The cost of spin 17 in Ba¹⁶⁺

In atomic units and in the continuum, 40 electrons around a fixed charge 56 have H = Σ (pᵢ²/2 − 56/rᵢ) + Σ 1/rᵢⱼ, with 780 pairs. E is the lowest energy, and E′ the lowest with 37 spins up and 3 down (total spin at least 17). Bound Δ = E′ − E.

Final and intermediate bounds are rounded outwards (lower ones down, upper ones up), with their coefficients rounded in the safe direction. Percentages come from the printed numbers.

1. Bare shells. Each spin has n² places at −1568/n². Freely filled, the shells hold 2, 8, 18, 12. At spin 17 they hold 1, 4, 9, 16, 7 up and 1, 2 down. Without repulsion,
E ≥ −1568·(2 + 8/4 + 18/9 + 12/16) = −10584,
E′ ≥ −1568·(2 + 6/4 + 9/9 + 16/16 + 7/25) ≥ −9064.

2. Screened shells. Let v = δ/(e^(δr) − 1). Lowering the centrifugal 1/r² to v² + δv makes −56v solvable (Eckart), with levels −(56/n − nδ/2)²/2 for all ℓ < n. Once n²δ ≥ 112 a level counts as 0, which is higher. The two fillings give at least
S = −(56 − δ/2)² − 4(28 − δ)² − 9(56/3 − 3δ/2)² = −9408 + 784δ − 49δ²/2, if δ ≥ 7, which unbinds n = 4 and leaves 12 of the 40 at zero energy;
S′ = −(56 − δ/2)² − 3(28 − δ)² − (9/2)(56/3 − 3δ/2)² − 8(14 − 2δ)² = −8624 + 924δ − 363δ²/8, if δ ≥ 4.48, which unbinds n = 5 and leaves 7 of the 40 at zero energy.
A cloud with potential Q(1/r − v) turns p²/2 − 56/r into Q/56 of the screened operator plus 1 − Q/56 of the bare one, and each is filled separately.

3. Onsager's inequality. The kernel (1 − e^(−μr))/r < 1/r is positive definite, and completing its square about a potential u(r)/r with u(0) = 0 gives Σ 1/rᵢⱼ ≥ Σ u(rᵢ)/rᵢ − ½∫(u′² + u″²/μ²)dr − 20μ. For u = Q(1 − rv) the integral term is Q²(δ + δ³/(5μ²))(15 − π²)/36, and (15 − π²)/36 < 1/7. Here and below, the rows show each energy's best Q from a scan of integers, and one other.
Q = 40, μ = 1.7δ: E ≥ (5/7)S − (2/7)·10584 − (1600/7 + 1600/(35·1.7²) + 40·1.7/2)δ ≥ −9744 + 281.6δ − 17.5δ², at least −8612 for δ = 8.
Q = 45, μ = 1.8δ: E ≥ (45/56)S − (11/56)·10584 − (2025/7 + 2025/(35·1.8²) + 40·1.8/2)δ ≥ −9639 + 286.8δ − 19.69δ², at least −8595 for δ = 7.3.
Q = 40, μ = 1.7δ: E′ ≥ (5/7)S′ − (2/7)·9064 − (1600/7 + 1600/(35·1.7²) + 40·1.7/2)δ ≥ −8750 + 381.6δ − 32.42δ², at least −7628 for δ = 5.9.
Q = 44, μ = 1.8δ: E′ ≥ (11/14)S′ − (3/14)·9064 − (1936/7 + 1936/(35·1.8²) + 40·1.8/2)δ ≥ −8719 + 396.3δ − 35.66δ², at least −7619 for δ = 5.6.

4. Trial states. For this bound, take the fillings 1s² 2p⁶ 2s² 3d¹⁰ 3s² 3p⁶ 4f¹² and 1s² 2p⁵ 2s¹ 3d⁵ 3s¹ 3p³ 4f⁷ 4s¹ 4p³ 4d⁵ 5g⁷, which needn't be the atom's own. Average over determinants and drop exchange. By Newton's theorem each pair repels by at most ⟨1/r⟩ of its later member, so each subshell sees a point charge Z* and can be hydrogenic. Within a nodeless one there is a further factor 1 − C(4n, 2n)/16ⁿ, at most 5/8 for 1s, 0.73 for 2p, 0.78 for 3d, 0.81 for 4f and 0.83 for 5g. Some combination of hydrogenic 3d and 4d is orthogonal to the 3d already chosen, and serves as 4d with energy at most −Z*²/32; likewise for 2s, 3s, 3p, 4s and 4p.
1s²: Z* = 56 − 5/16 = 55.6875, energy −2·55.6875²/2 ≤ −3101
2p⁶: Z* = 56 − 2 − 2.5·0.73 = 52.175, energy −6·52.175²/8 ≤ −2041
2s²: Z* = 56 − 8 − 0.5 = 47.5, energy −2·47.5²/8 ≤ −564
3d¹⁰: Z* = 56 − 10 − 4.5·0.78 = 42.49, energy −10·42.49²/18 ≤ −1003
3s²: Z* = 56 − 20 − 0.5 = 35.5, energy −2·35.5²/18 ≤ −140
3p⁶: Z* = 56 − 22 − 2.5 = 31.5, energy −6·31.5²/18 ≤ −330
4f¹²: Z* = 56 − 28 − 5.5·0.81 = 23.545, energy −12·23.545²/32 ≤ −207
The sum gives E ≤ −7386.
1s²: Z* = 56 − 5/16 = 55.6875, energy −2·55.6875²/2 ≤ −3101
2p⁵ (3↑, 2↓): Z* = 56 − 2 − 2·0.73 = 52.54, energy −5·52.54²/8 ≤ −1725
2s¹ (1↑, 0↓): Z* = 56 − 7 = 49, energy −49²/8 ≤ −300
3d⁵ (5↑, 0↓): Z* = 56 − 8 − 2·0.78 = 46.44, energy −5·46.44²/18 ≤ −599
3s¹ (1↑, 0↓): Z* = 56 − 13 = 43, energy −43²/18 ≤ −102
3p³ (3↑, 0↓): Z* = 56 − 14 − 1 = 41, energy −3·41²/18 ≤ −280
4f⁷ (7↑, 0↓): Z* = 56 − 17 − 3·0.81 = 36.57, energy −7·36.57²/32 ≤ −292
4s¹ (1↑, 0↓): Z* = 56 − 24 = 32, energy −32²/32 = −32
4p³ (3↑, 0↓): Z* = 56 − 25 − 1 = 30, energy −3·30²/32 ≤ −84
4d⁵ (5↑, 0↓): Z* = 56 − 28 − 2 = 26, energy −5·26²/32 ≤ −105
5g⁷ (7↑, 0↓): Z* = 56 − 33 − 3·0.83 = 20.51, energy −7·20.51²/50 ≤ −58
The sum gives E′ ≤ −6678.

Result: Δ ≥ 7386 − 7619 = −233 and Δ ≤ 8595 − 6678 = 1917. The first says less than the trivial Δ ≥ 0, so these bounds don't exclude spin 17 from the ground state. The interval from 0 to 1917 is 126% as wide as the bare value of Δ, which step 1 puts at 10584 − 9064 = 1520. A numerical mean field gives −7789 and −6972, so Δ ≈ 817 (uncertified).

Second case. E is the lowest energy, and E′ the lowest with 35 spins up and 5 down (total spin at least 15).

1. Bare shells. Each spin has n² places at −1568/n². Freely filled, the shells hold 2, 8, 18, 12. At spin 15 they hold 1, 4, 9, 16, 5 up and 1, 4 down. Without repulsion,
E ≥ −1568·(2 + 8/4 + 18/9 + 12/16) = −10584,
E′ ≥ −1568·(2 + 8/4 + 9/9 + 16/16 + 5/25) ≥ −9722.

2. Screened shells. The two fillings give at least
S = −(56 − δ/2)² − 4(28 − δ)² − 9(56/3 − 3δ/2)² = −9408 + 784δ − 49δ²/2, if δ ≥ 7, which unbinds n = 4 and leaves 12 of the 40 at zero energy;
S′ = −(56 − δ/2)² − 4(28 − δ)² − (9/2)(56/3 − 3δ/2)² − 8(14 − 2δ)² = −9408 + 980δ − 371δ²/8, if δ ≥ 4.48, which unbinds n = 5 and leaves 5 of the 40 at zero energy.

3. Onsager's inequality. The kernel (1 − e^(−μr))/r < 1/r is positive definite, and completing its square about a potential u(r)/r with u(0) = 0 gives Σ 1/rᵢⱼ ≥ Σ u(rᵢ)/rᵢ − ½∫(u′² + u″²/μ²)dr − 20μ.
Q = 40, μ = 1.7δ: E ≥ (5/7)S − (2/7)·10584 − (1600/7 + 1600/(35·1.7²) + 40·1.7/2)δ ≥ −9744 + 281.6δ − 17.5δ², at least −8612 for δ = 8.
Q = 45, μ = 1.8δ: E ≥ (45/56)S − (11/56)·10584 − (2025/7 + 2025/(35·1.8²) + 40·1.8/2)δ ≥ −9639 + 286.8δ − 19.69δ², at least −8595 for δ = 7.3.
Q = 40, μ = 1.7δ: E′ ≥ (5/7)S′ − (2/7)·9722 − (1600/7 + 1600/(35·1.7²) + 40·1.7/2)δ ≥ −9498 + 421.6δ − 33.13δ², at least −8157 for δ = 6.4.
Q = 45, μ = 1.8δ: E′ ≥ (45/56)S′ − (11/56)·9722 − (2025/7 + 2025/(35·1.8²) + 40·1.8/2)δ ≥ −9470 + 444.3δ − 37.27δ², at least −8146 for δ = 6.

4. Trial states.
1s²: Z* = 56 − 5/16 = 55.6875, energy −2·55.6875²/2 ≤ −3101
2p⁶: Z* = 56 − 2 − 2.5·0.73 = 52.175, energy −6·52.175²/8 ≤ −2041
2s²: Z* = 56 − 8 − 0.5 = 47.5, energy −2·47.5²/8 ≤ −564
3d¹⁰: Z* = 56 − 10 − 4.5·0.78 = 42.49, energy −10·42.49²/18 ≤ −1003
3s²: Z* = 56 − 20 − 0.5 = 35.5, energy −2·35.5²/18 ≤ −140
3p⁶: Z* = 56 − 22 − 2.5 = 31.5, energy −6·31.5²/18 ≤ −330
4f¹²: Z* = 56 − 28 − 5.5·0.81 = 23.545, energy −12·23.545²/32 ≤ −207
The sum gives E ≤ −7386.
1s²: Z* = 56 − 5/16 = 55.6875, energy −2·55.6875²/2 ≤ −3101
2p⁶: Z* = 56 − 2 − 2.5·0.73 = 52.175, energy −6·52.175²/8 ≤ −2041
2s²: Z* = 56 − 8 − 0.5 = 47.5, energy −2·47.5²/8 ≤ −564
3d⁵ (5↑, 0↓): Z* = 56 − 10 − 2·0.78 = 44.44, energy −5·44.44²/18 ≤ −548
3s¹ (1↑, 0↓): Z* = 56 − 15 = 41, energy −41²/18 ≤ −93
3p³ (3↑, 0↓): Z* = 56 − 16 − 1 = 39, energy −3·39²/18 ≤ −253
4f⁷ (7↑, 0↓): Z* = 56 − 19 − 3·0.81 = 34.57, energy −7·34.57²/32 ≤ −261
4s¹ (1↑, 0↓): Z* = 56 − 26 = 30, energy −30²/32 ≤ −28
4p³ (3↑, 0↓): Z* = 56 − 27 − 1 = 28, energy −3·28²/32 ≤ −73
4d⁵ (5↑, 0↓): Z* = 56 − 30 − 2 = 24, energy −5·24²/32 = −90
5g⁵ (5↑, 0↓): Z* = 56 − 35 − 2·0.83 = 19.34, energy −5·19.34²/50 ≤ −37
The sum gives E′ ≤ −7089.

Result: Δ ≥ 7386 − 8146 = −760 and Δ ≤ 8595 − 7089 = 1506. The first says less than the trivial Δ ≥ 0, so these bounds don't exclude spin 15 from the ground state. The interval from 0 to 1506 is 175% as wide as the bare value of Δ, which step 1 puts at 10584 − 9722 = 862. A numerical mean field gives −7789 and −7406, so Δ ≈ 383 (uncertified).